Stability against breakup of d d d μ⁻ μ⁻

Five point charges move in continuous three-dimensional space, with H = Σ pᵢ²/2mᵢ + Σᵢ<ⱼ qᵢqⱼ/rᵢⱼ and ħ = 1. Particles 1 to 5 are d, d, d, μ⁻, μ⁻, with charges +1, +1, +1, −1, −1 and masses 17.75, 17.75, 17.75, 1, 1 in muon masses, so that energies are in muonic hartree. Only Coulomb forces act, and nothing decays. E is the bottom of the spectrum, at zero total momentum. No exclusion principle is imposed, as if identical particles were bosons or all had different internal states. Labels such as 14 name groups of particles. Is there a bound state, and by how much?

All bounds are rounded outwards (lower ones down, upper ones up), with T and the required −V rounded up. Percentages come from the printed numbers and, except the first trial function's, are rounded down.

By the HVZ theorem the continuum starts at the lowest breakup into two fragments. A trial energy proves binding only against lower bounds on those. A fragment with no attraction counts as 0, and a pair with attraction −g/r and ν = 1/mᵢ + 1/mⱼ has −g²/(2ν). Triples are bounded below by a verified local energy (Barta) or by their pairs, and quadruples by a splitting into triples or by H₂'s clamped-nuclei curve. Upper bounds come from Gaussians or from their own breakups. Rounded outwards:
14 (d μ⁻), 15, 24, 25, 34, 35: g = 1, ν = 1/17.75 + 1, energy [−0.47334, −0.47333]
124 (d d μ⁻), 125, 134, 135, 234, 235: [−0.53233, −0.53110], at least 12% below its pair 14
145 (d μ⁻ μ⁻), 245, 345: [−0.50065, −0.49809], at least 5.2% below its pair 14
1234 (d d d μ⁻), 1235: [−0.85763, −0.53110]
1245 (d d μ⁻ μ⁻), 1345, 2345: [−1.07905, −1.03658]

The breakups, up to symmetry, are:
fragments | their charges | energy
1245 + 3 | 0, +1 | [−1.07905, −1.03658]
124 + 35 | +1, 0 | [−1.00567, −1.00443]
1234 + 5 | +2, −1 | [−0.85763, −0.53110]
145 + 23 | −1, +2 | [−0.50065, −0.49809]
123 + 45 | +3, −2 | 0
The lowest is 1245 + 3.

A first trial function is exp(−Σ aᵢⱼrᵢⱼ²), with a₁₄ = a₁₅ = a₂₄ = a₂₅ = a₃₄ = a₃₅ = 0.069 and the rest zero. Its kinetic energy is (3/2)Σaν ≈ (3/2)(6 × 0.069 × 1.056) ≈ 0.656. Each ⟨1/r⟩ is √(8/(πΩ)), where Ω is the pair's resistance in a network of conductances aᵢⱼ: Ω₁₂ = Ω₁₃ = Ω₂₃ = 14.49, Ω₁₄ = Ω₁₅ = Ω₂₄ = Ω₂₅ = Ω₃₄ = Ω₃₅ = 9.662, Ω₄₅ = 9.662. The potential energy is 3 × 0.4192 − 6 × 0.5134 + 0.5134 ≈ −1.309. The total, about −0.653, is 39% short of −1.07905.

Sums of such Gaussians, symmetrized and with every aᵢⱼ locally optimized as a random search adds terms, under a growing cap on their widths, give in ball arithmetic the upper bounds U. Margins are relative, and rounded down.
Gaussians | U | margin below −1.07905 | below −1.03658 (no proof) | seconds
1 | −0.950 | −12.0% | −8.36% | 0.1
4 | −1.088 | 0.829% | 4.96% | 0.4
12 | −1.131 | 4.81% | 9.10% | 2.7
35 | −1.13990 | 5.63% | 9.96% | 6.8
100 | −1.14146 | 5.78% | 10.1% | 20
300 | −1.14163 | 5.79% | 10.1% | 110

U first passes −1.07905 with four Gaussians. The system is bound, by at least 0.0625. A separate splitting of H into triples gives E ≥ −1.9613, so the binding energy is at most 0.925.

In the last trial state (⟨1/r⟩ is rounded so as to raise the energy, and ⟨r⟩ is uncertified):
pairs | qᵢqⱼ | ⟨1/r⟩ | ⟨r⟩ | ⟨r⟩ of the pair alone
12, 13, 23 | +1 | 0.45984 | 2.46 | –
14, 15, 24, 25, 34, 35 | −1 | 0.69354 | 2.11 | 1.58
45 | +1 | 0.49850 | 2.55 | –
Its potential energy is thus V ≤ −2.2832, and its kinetic energy is found to be T ≤ 0.60039/m₁ + 0.60039/m₂ + 0.60039/m₃ + 0.52010/m₄ + 0.52010/m₅. For other masses the same state, best dilated, gives E ≤ −V²/(4T). That proves binding if it's below each breakup whose fragments don't have opposite charges, since a 1/r tail binds any that do. For a fragment of three or more, lighter particles keep the lower bound, and ones f times as heavy at worst multiply it by f. For example:
change | T | E ≤ | those breakups ≥ | verdict
m₁ × 0.8 | 1.1502 | −1.1330 | −1.0791 (1 + 2345) | bound
m₁ × 1.25 | 1.1350 | −1.1482 | −1.3489 (1245 + 3) | undecided
m₄ × 0.8 | 1.2717 | −1.0248 | −1.0791 (1 + 2345) | undecided
m₄ × 1.25 | 1.0377 | −1.2559 | −1.3489 (1 + 2345) | undecided
m₁, m₂ and m₃ × 0.8 | 1.1671 | −1.1166 | −1.0791 (1 + 2345) | bound
m₁, m₂ and m₃ × 1.25 | 1.1214 | −1.1621 | −1.3489 (1 + 2345) | undecided
m₄ and m₅ × 0.8 | 1.4018 | −0.9296 | −1.0791 (1 + 2345) | undecided
m₄ and m₅ × 1.25 | 0.93364 | −1.3958 | −1.3489 (1 + 2345) | bound
At the original masses it's enough that −V ≥ 2.2199 > √(4 × 1.1417 × 1.07905). The repulsions add up to at most 1.879 and can only raise thresholds, so they could all be 3.3% stronger.